The Hartree–Fock weight in triplet TiC, from energy moments

TiC has a bond of 1.66 Å, with z pointing from Ti to C. Ĥ is the Coulomb Hamiltonian of 8 electrons (20 more are frozen) in 9 orbitals: 7σ² 3π⁴ 8σ¹ 9σ¹ of Hartree–Fock (ROHF) in def2-TZVP, and the lowest 4 of the 5 virtual combinations closest to the MINAO space. Its rounded integrals define a finite-basis problem, not the continuum one. Energies are in mEh, with totals counted from E(ROHF) = −886.038 Eh. The spin-averaged Fock levels are 7σ −680 (80% on C), 3π −329 (56% on C), 8σ −137 (54% on C), 9σ −108 (93% on Ti), 1δ 144 (100% on Ti) and 4π 198 (56% on Ti). Percentages are uncertified weights of orbitals on atoms and, below, of vectors in excitations i → a of the ROHF determinant (only the largest are listed).

ψ is the lowest of 1856 ³A₁ states (in C₂v), with energy E₀. Bound w = |⟨Φ|ψ⟩|², for the ROHF determinant Φ, from its Lanczos coefficients a_k (diagonal) and b_k, which encode its energy moments, and a sharp floor under the second level. Bounds are rounded outwards. Widths are taken from the printed bounds; other table entries, intermediate steps and diagnostics use unrounded values.

As exceptions, (V/D)², the share of the variance and the share of the slack come from the printed numbers.

The second ³A₁ level (54% 8σ → 1δ), rounded down, is β = −62. A verified Cholesky factorization of Ĥ − β plus a rank-one term proves that only ψ lies below it (this step needs the whole matrix, and is not timed below). So w is Φ's whole weight below −62. These are the heaviest excitations in ψ, each with the norm V and mean energy D of its part of ĤΦ, and the first-order weight (V/D)² (all uncertified):
excitation | coupling V | energy D | (V/D)² | weight in ψ
3π² → 4π² | 294 | 948 | 0.096 | 0.090
7σ 3π → 8σ 4π | 113 | 990 | 0.013 | 0.0072
3π² → 1δ² | 27 | 471 | 0.0033 | 0.0047
3π → 4π | 7 | 116 | 0.0036 | 0.0043
3π⁴ → 4π⁴ | 0 | – | 0 | 0.0037

Their V² make up 95% of the variance, b₁² = 324.44². As the mean a₁ = 0 lies above β = −62, two moments allow w = 0. Next, a₂ = 1055.74, so the Ritz values are 527.87 ∓ √(527.87² + 324.44²) = −91.73 and 1147.47. As E₀ is below the first, averaging (Ĥ − 1147.47)² in Φ gives w ≤ (324.44² + 1147.47²)/1239.20² ≈ 0.926 (Gauss). For the other side, the pivots of the Lanczos matrix minus β start from d₁ = 62, with d₂ = 1055.74 + 62 − 324.44²/62 = −580.0. Closing the chain with a* = β + b₂²/d₂ = −62 + 518.84²/(−580.0) = −526.1 makes β an eigenvalue, with the levels −694.5, −62 and 1286.1 (Gauss–Radau) and the lowest eigenvector (1, −2.1406, 6.5956). No spectrum with these moments has less weight below β (Chebyshev–Markov–Stieltjes), so w ≥ 1/(1 + 2.1406² + 6.5956²) ≈ 0.020.

Repeating this for 10 steps (14 ms to find a_k and b_k), the lowest levels also enclose E₀ (Lehmann, Ritz). The last column uses the uncertified w = 0.8785:
k | a_k | b_k | d_k | a* | E₀ ≥ | E₀ ≤ | w ≥ | w ≤ | width/(1 − w)
1 | 0 | 324 | 62 | 1636 | none | 0 | 0 | 1 | 8.2
2 | 1056 | 519 | −580 | −526 | −694.5 | −91.7 | 0.020 | 0.926 | 7.5
3 | 1759 | 672 | 2285 | 136 | −169.3 | −103.7 | 0.292 | 0.901 | 5.0
4 | 1476 | 765 | 1340 | 375 | −123.7 | −106.1 | 0.591 | 0.893 | 2.5
5 | 1528 | 1337 | 1153 | 1488 | −117.8 | −107.0 | 0.672 | 0.888 | 1.8
6 | 3562 | 1182 | 2074 | 612 | −112.4 | −107.7 | 0.769 | 0.883 | 0.94
7 | 2935 | 1646 | 2323 | 1105 | −110.1 | −107.8 | 0.823 | 0.882 | 0.49
8 | 2906 | 1247 | 1801 | 801 | −108.94 | −107.97 | 0.852 | 0.881 | 0.24
9 | 2262 | 1065 | 1461 | 715 | −108.47 | −108.02 | 0.865 | 0.880 | 0.12
10 | 2038 | 1431 | 1323 | 1486 | −108.34 | −108.05 | 0.8697 | 0.8792 | 0.078

At k = 3, 96% of the slack is in the lower bound, whose spectrum puts 0.62 at −62. The true second level has no weight, and the heaviest excited levels have 0.0090 at 243 (85% 3π² → 4π²), 0.013 at 815 (34% 7σ 3π² → 8σ 4π²) and 0.021 at 860 (29% 7σ 3π² → 8σ 4π²), uncertified. Lowering β to −85 or −99 would leave w ≥ 0.067 or 0.001. Knowing E₀ = −108.09 would give Gordon's w ≤ 1/(1 + (108.09/324.44)²) ≈ 0.901, and then [0.581, 0.889] at k = 2, [0.804, 0.883] at k = 3 and [0.847, 0.880] at k = 4.

Varying Ti–C, with new orbitals each time:
Ti–C | b₁ | a₂ | b₂ | β | w ≥ (Cantelli) | w at k = 2 | w later | heaviest excitation
1.50 Å | 314 | 1177 | 553 | −23 | none | [0.106, 0.942] | [0.9084, 0.9134] at k = 8 | 6.4% 3π² → 4π²
1.66 Å | 324 | 1056 | 519 | −62 | none | [0.020, 0.926] | [0.8756, 0.8787] at k = 12 | 9.0% 3π² → 4π²
1.80 Å | 316 | 985 | 566 | −90 | none | [0, 0.921] | [0.8538, 0.8568] at k = 15 | 11% 3π² → 4π²
2.00 Å | 331 | 894 | 530 | −133 | none | [0, 0.902] | [0.749, 0.777] at k = 20 | 15% 3π² → 4π²

So w falls at each step from 1.50 Å to 2.00 Å.